Closed-form bounds for an acyclic C₁₄H₁₆ non-Kekulé diradical in the Hubbard model

The molecule is C₁₄H₁₆, with the SMILES [CH2]C(=C)C=CC(=CC=C)C(=C)C([CH2])=C. Its 14 carbons, numbered in that order, have one π orbital each, and the 13 bonds are 1–2–3, 4–5–6–7–8–9, 10–11, 12–13, 2–4, 6–10, 10–12 and 12–14. The Hamiltonian is H = −t Σ hᵢⱼ + U Σ nᵢ↑nᵢ↓, where hᵢⱼ = Σσ (c†ᵢσ cⱼσ + h.c.) hops along a bond. Here t = 1 and U = 3, so energies are in units of t.

We bracket E₀, the lowest energy of this finite lattice model with 14 π electrons, from the bond graph and its spectrum. Working figures are rounded, while bounds come from interval arithmetic.

Bounds are rounded outwards (lower ones down, upper ones up), and working figures to the nearest. Gaps and percentages come from the printed bounds, and a percentage after “at least” is rounded down.

The graph is bipartite, with the seven atoms 1, 3, 4, 6, 8, 11 and 12 on one sublattice and seven on the other, so by Lieb's theorem the ground state has spin 0. Its adjacency matrix A has two zero eigenvalues, and the others are ±x, where y = x² solves y⁶ − 13y⁵ + 62y⁴ − 134y³ + 130y² − 48y + 4 = 0. So x = 2.2257, 1.8478, 1.6018, 1.1684, 0.7654 and 0.3395. Dropping the repulsion gives E₀ ≥ −2Σx ≥ −15.898.

At half filling the repulsion equals 1.5Σ(nᵢ − 1)². Give each atom all of its repulsion and half of each hop. Its d neighbours act as one orbital with hopping √d/2, so that star's lowest energy is 0.75 − √(0.5625 + d). With six of degree 1, four of degree 2 and four of degree 3, E₀ ≥ −6×0.5000 − 4×0.8508 − 4×1.1375 = −10.9532.

Langer and Mattis's bound splits H − 10.5 by spin, into two copies of Tσ + 0.75Σsᵢ(nᵢσ − ½), where Tσ is one spin's hopping and sᵢ = 2nᵢ,−σ − 1 = ±1 is conserved. With s the diagonal matrix of those signs, each is at least −½tr√(A² + 0.5625 − 0.75(As + sA)). Changing sign on one sublattice reverses only the last term, so by concavity it can be dropped:
E₀ ≥ 10.5 − tr√(A² + 0.5625) ≈ 10.5 − 2(2.3487 + 1.9942 + 1.7687 + 1.3884 + 1.0716 + 0.8233) − 2×0.75 = −9.7898, and the certified bound is E₀ ≥ −9.790.

Counting closed walks avoids the eigenvalues. From tr A² = 26, Jensen's inequality gives E₀ ≥ 10.5 − 14√(13/7 + 0.5625) ≥ −11.278. The graph has 13 bonds, 16 two-bond paths, 16 three-bond paths and four three-armed stars, so tr A⁴ = 2×13 + 4×16 = 90 and tr A⁶ = 2×13 + 12×16 + 6×16 + 12×4 = 362. The Gauss rule with these moments of y = x² has nodes at the roots of 73y² − 341y + 164, 0.5444 and 4.1269, with weights 8.8698 and 5.1302. It can only overestimate √(y + 0.5625), whose fourth derivative is negative, so E₀ ≥ −9.942, which recovers 90% of the 1.488 that Jensen lost.

For upper bounds, let the two spins fill the negative levels of −A with opposite staggered potentials ±Δ. At Δ = 1, with ω = √(x² + Δ²), each eigenvalue ±x contributes −x²/ω to the hopping energy and Δ/ω to the total staggered moment.

x | eigenvalues | ω | x²/ω | Δ/ω
2.2257 | 2 | 2.440 | 2.030 | 0.410
1.8478 | 2 | 2.101 | 1.625 | 0.476
1.6018 | 2 | 1.888 | 1.359 | 0.530
1.1684 | 2 | 1.538 | 0.888 | 0.650
0.7654 | 2 | 1.259 | 0.465 | 0.794
0.3395 | 2 | 1.056 | 0.109 | 0.947
0.0000 | 2 | 1.000 | 0.000 | 1.000

The hopping energy is −12.952, and the moment per atom is m = 0.6867. Each atom's double occupancy is (1 − mᵢ²)/4, and uneven moments only lower the total, so this spin-density wave's repulsion is at most 10.5(1 − m²) ≈ 5.549, and E₀ ≤ −7.402. A self-consistent unrestricted determinant reaches −7.544, with |n↑ − n↓| = 0.82 (1, 3, 13, 14), 0.80 (11), 0.78 (9), 0.65 (4, 7), 0.63 (5), 0.60 (8), 0.54 (10), 0.53 (6), 0.51 (12) and 0.50 (2) on the atoms in brackets.

A product of singlets puts the two-electron ground state on 2–3, 4–5, 6–7, 8–9, 10–11 and 12–14 (1.5 − √6.25 = −1.0000 each), and leaves one electron on each of atoms 1 and 13. The other seven bonds average to zero, so E₀ ≤ −6.000.

With the unrestricted determinant, −9.790 ≤ E₀ ≤ −7.544, a gap of 30% of that state's binding energy from separate atoms. A matrix-product state of bond dimension 200 reaches −8.692, so at least 51% of that gap is on the upper side. Redoing the closed-form constructions at other U gives:

U | E₀ ≥ | ≤ spin-density wave | ≤ product of singlets | gap to the best of these
0.5 | −14.501 | −14.194 | −10.593 | 2.2%
1 | −13.295 | −12.528 | −9.369 | 6.1%
2 | −11.326 | −9.576 | −7.416 | 18%
4 | −8.566 | −5.919 | −4.970 | 45%
8 | −5.528 | −3.170 | −2.832 | 74%
16 | −3.094 | −1.614 | −1.477 | 92%